Quantum Max Cut on a tree with 10 vertices

On 10 qubits, hᵢⱼ = (1 − SWAPᵢⱼ)/2 projects on a singlet. Bound the top eigenvalue λ of Σ hᵢⱼ over the 9 edges 1–2, 2–3, 2–9, 3–4, 4–5, 4–6, 4–7, 8–9, 9–10.

Bounds are rounded outwards (lower ones down, upper ones up). Percentages come from the printed bounds, and the share of λ that the matching achieves is rounded down.

Any state's score bounds λ from below. A maximum cut, {1,3,5,6,7,9} | {2,4,8,10}, takes every edge, and scores 9/2 as a product state. Singlets on the matching 2–3, 4–7, 9–10 leave 1/4 on the other edges, and score 3 + 6/4 = 4.5.

From above, a star of d edges has Σh ≤ (d+1)/2, so the positive parts of 2⟨h⟩ − 1 form a fractional matching. Its dual, yᵢ + yⱼ ≥ 1 with y = 1 on {2,4,9} (0 elsewhere), gives λ ≤ (9 + 3)/2 = 6.

Squares of Hermitian operators are nonnegative, and expand by h² = h and {hᵢⱼ, hᵢₖ} = (hᵢⱼ + hᵢₖ − hⱼₖ)/2.
  (2 − (h₁,₂ + h₂,₃ + h₂,₉))² = 4 − 2(h₁,₂ + h₂,₃ + h₂,₉) − 0.5(h₁,₃ + h₁,₉ + h₃,₉), weight 5
  (5 − 3(h₁,₂ + h₂,₃) − h₂,₉)² = 25 − 15(h₁,₂ + h₂,₃) − 6h₂,₉ − 4.5h₁,₃ − 1.5(h₁,₉ + h₃,₉), weight 18
  (5 − 2(h₃,₄ + h₄,₅ + h₄,₆ + h₄,₇))² = 25 − 10(h₃,₄ + h₄,₅ + h₄,₆ + h₄,₇) − 2(h₃,₅ + h₃,₆ + h₃,₇ + h₅,₆ + h₅,₇ + h₆,₇), weight 28
  (7 − 2h₂,₉ − 4(h₈,₉ + h₉,₁₀))² = 49 − 16h₂,₉ − 28(h₈,₉ + h₉,₁₀) − 4(h₂,₈ + h₂,₁₀) − 8h₈,₁₀, weight 10
The weighted sum is ≥ 0, with constant 5×4 + 18×25 + 28×25 + 10×49 = 1660. Dropping non-edges, each coefficient of −h should reach 280:
  1–2: 5×2 + 18×15 = 280
  2–3: 5×2 + 18×15 = 280
  2–9: 5×2 + 18×6 + 10×16 = 278, short by 2
  3–4: 28×10 = 280
  4–5, 4–6, 4–7: 28×10 = 280
  8–9, 9–10: 10×28 = 280
Since h ≤ 1, λ ≤ (1660 + 2)/280 < 5.9358.

Diagonalization certifies 5.8352 ≤ λ ≤ 5.8353. Measured from the lower end, the stars are 2.8% off and these squares 1.7%. At level k of a hierarchy, a semidefinite program finds the best sum of squares of degree-k polynomials in Paulis or swaps:
  Pauli level 1 (23 moments): λ ≤ 9.0001, 54% off
  swap level 1 (196 moments): λ ≤ 5.8541, 0.32% off
  Pauli level 2 (196 moments, 0.1 s): λ ≤ 5.8439, 0.15% off
  swap level 1 plus products of two edges (273 moments, 0.1 s): λ ≤ 5.8364, 0.021% off

Uncertified ⟨h⟩ at swap level 1 (in brackets, the top eigenstate), for one edge of each symmetry class: 0.77 (0.78) on 1–2, 0.66 (0.65) on 2–3, 0.50 (0.49) on 2–9, 0.57 (0.55) on 3–4, 0.63 (0.64) on 4–5, 0.73 (0.73) on 8–9.

Total spin 5 scores 0. For each lower total spin S, the top eigenvalue, and its bound from swap level 1 with ⟨hS²⟩ = S(S+1)⟨h⟩ imposed:
  S = 4, irrep [9,1], dimension 10 − 1 = 9: 2.572; bound 2.573
  S = 3, irrep [8,2], dimension 45 − 10 = 35: 4.782; bound 4.809
  S = 2, irrep [7,3], dimension 120 − 45 = 75: 5.752; bound 5.781
  S = 1, irrep [6,4], dimension 210 − 120 = 90: 5.835; bound 5.854
  S = 0, irrep [5,5], dimension 252 − 210 = 42: 5.491; bound 5.516
Only S = 1 has a bound reaching λ.

By the printed squares alone, the matching achieves 4.5/5.9358 ≥ 75.8% of λ.